Ground-state positivity for five Pauli strings on four qubits

Each site has a spin ½ with Pauli matrices X, Y, Z, and a string is a product of these. Without a trial state, bound ⟨O⟩ from below in every ground state, for
  (a) H = −4X₁X₂ + 2X₁Z₃ − 3Z₂X₃ − Z₃X₄ + 4X₁Y₂Z₃
    O = Z₂X₃
  (b) H = −3X₁X₂ − 2X₁Z₃ + 2Z₂X₃ − Z₃X₄ + 2X₁Y₂Z₃
    O = X₁X₂
  (c) H = −X₁X₂ + X₁Z₃ + Z₂X₃ + Z₃X₄ − X₁Y₂Z₃
    O = −Z₂X₃
  (d) H = X₁X₂ + 3X₁Z₃ + 2Z₂X₃ − Z₃X₄ − 3X₁Y₂Z₃
    O = X₁Y₂Z₃

Lower bounds are rounded down. Percentages come from the rounded numbers as printed.

(a) No operator A can lower a ground state's energy E₀, so ⟨A†[H, A]⟩ = ⟨A†(H − E₀)A⟩ ≥ 0. Write Re for the Hermitian part. Squares have nonnegative means in any state. Take
  A₁ = 2X₂ + iX₁Z₂Z₃
    [H, A₁] = −8Y₂Z₃ − 12iY₂X₃ − 6X₁Y₃ − 16iX₁Z₂Z₃ − 8X₂
    Re(A₁†[H, A₁]) = −32 + 8X₁X₂ + 30Z₂X₃ − 24X₁X₂Y₃ − 40X₁Y₂Z₃
  A₂ = 7Z₃ − 3iZ₂Y₃
    [H, A₂] = 24X₁Y₂Y₃ − 12X₁Z₂X₃ + 42iZ₂Y₃ − 18Z₃ + 6Z₂X₃X₄
    Re(A₂†[H, A₂]) = −252 + 72X₁X₂ − 36X₁Z₃ + 348Z₂X₃ + 18Z₃X₄
  A₃ = 5X₂ + 3iY₂X₃ − 4X₁ + 2iX₁Z₂Z₃
    A₃†A₃ = 54 − 30Z₂X₃ − 40X₁X₂ + 20X₁Y₂Z₃ + 12X₁X₂Y₃
Let W = Re(A₁†[H, A₁]) + Re(A₂†[H, A₂]) + 2A₃†A₃, and compare it with O term by term:
operator | coefficient in W | in 318·O
Z₂X₃ | 30 + 348 + 2·(−30) = 318 | 318
X₁X₂ | 8 + 72 + 2·(−40) = 0 | 0
X₁X₂Y₃ | −24 + 2·12 = 0 | 0
X₁Y₂Z₃ | −40 + 2·20 = 0 | 0
X₁Z₃ | −36 | 0
Z₃X₄ | 18 | 0
1 | −32 − 252 + 2·54 = −176 | 0
So 318·O = W + 176 + 36X₁Z₃ − 18Z₃X₄. As ⟨W⟩ ≥ 0 and no string's mean exceeds 1 in size, ⟨O⟩ ≥ (176 − 36 − 18)/318 = 61/159 ≥ 0.3836.

Numerically (uncertified) the least mean is 0.555, of which the bound proves 69%.

(b) A commutator with H has mean 0 in any eigenstate. Take
  A₁ = 4Z₂ − 2iX₁Y₂ − 3iX₁X₂Z₃
    [H, A₁] = 24iX₁Y₂ − 24Z₂ − 8X₁X₂X₃ + 16iX₁X₂Z₃
    Re(A₁†[H, A₁]) = −192 + 144X₁X₂ − 16Z₂X₃ − 136X₁Y₂Z₃ + 24Y₃
  A₂ = 5 + 2Z₂X₃ + 5X₁Y₂Z₃ − 5iX₁Y₂X₃
    A₂†A₂ = 79 + 20Z₂X₃ + 50X₁Y₂Z₃ − 20X₁X₂Y₃ − 20X₁X₂ + 50Y₃
  i[H, Z₂Z₃]/2 = −3X₁Y₂Z₃ + 2Y₃ − 2X₁X₂, whose mean is 0
Let W = 5Re(A₁†[H, A₁]) + 4A₂†A₂ − 160(i[H, Z₂Z₃]/2):
operator | in W | in 960·O
X₁X₂ | 5·144 + 4·(−20) − 160·(−2) = 960 | 960
Z₂X₃ | 5·(−16) + 4·20 = 0 | 0
X₁Y₂Z₃ | 5·(−136) + 4·50 − 160·(−3) = 0 | 0
Y₃ | 5·24 + 4·50 − 160·2 = 0 | 0
X₁X₂Y₃ | 4·(−20) = −80 | 0
1 | 5·(−192) + 4·79 = −644 | 0
So 960·O = W + 644 + 80X₁X₂Y₃. Thus ⟨O⟩ ≥ (644 − 80)/960 = 0.5875.

Numerically the least mean is 0.763, of which the bound proves 77%.

(c) Take
  A₁ = 3Z₃ + iZ₂Y₃
    [H, A₁] = −2X₁Y₂Y₃ + 2X₁Z₂X₃ − 6iZ₂Y₃ − 2Z₃ + 2Z₂X₃X₄
    Re(A₁†[H, A₁]) = −12 + 2X₁X₂ − 2X₁Z₃ − 20Z₂X₃ − 2Z₃X₄
  A₂ = 5Y₂ + 2iX₂X₃ + 2iX₁Z₂ + X₁Y₂Z₃ + 2Y₂Z₃X₄
    A₂†A₂ = 38 + 20Z₂X₃ − 20X₁X₂ + 10X₁Z₃ + 20Z₃X₄ − 4X₂Z₃ − 8X₁X₂Z₃X₄ + 4X₁X₄
Let W = 10Re(A₁†[H, A₁]) + A₂†A₂:
operator | in W | in 180·O
Z₂X₃ | 10·(−20) + 20 = −180 | −180
X₁X₂ | 10·2 − 20 = 0 | 0
X₁Z₃ | 10·(−2) + 10 = −10 | 0
Z₃X₄ | 10·(−2) + 20 = 0 | 0
X₂Z₃ | −4 | 0
X₁X₂Z₃X₄ | −8 | 0
X₁X₄ | 4 | 0
1 | 10·(−12) + 38 = −82 | 0
So 180·O = W + 82 + 10X₁Z₃ + 4X₂Z₃ + 8X₁X₂Z₃X₄ − 4X₁X₄. Thus ⟨O⟩ ≥ (82 − 10 − 4 − 8 − 4)/180 = 14/45 ≥ 0.3111.

Numerically the least mean is 0.370, of which the bound proves 84%.

(d) Take
  A₁ = 8Z₂ + 10iX₁X₂Z₃ − iX₁Y₂
    [H, A₁] = −16iX₁Y₂ − 58Z₂ − 4X₁X₂X₃ − 48iX₁X₂Z₃
    Re(A₁†[H, A₁]) = −928 − 70X₁X₂ − 4Z₂X₃ + 964X₁Y₂Z₃ − 40Y₃
  i[H, Z₂Z₃]/2 = X₁Y₂Z₃ + 2Y₃ + 3X₁X₂, whose mean is 0
Let W = Re(A₁†[H, A₁]) + 20(i[H, Z₂Z₃]/2):
operator | in W | in 984·O
X₁Y₂Z₃ | 964 + 20 = 984 | 984
X₁X₂ | −70 + 20·3 = −10 | 0
Z₂X₃ | −4 | 0
Y₃ | −40 + 20·2 = 0 | 0
1 | −928 | 0
So 984·O = W + 928 + 10X₁X₂ + 4Z₂X₃. Thus ⟨O⟩ ≥ (928 − 10 − 4)/984 = 457/492 ≥ 0.9288.

Numerically the least mean is 0.957, of which the bound proves 97%.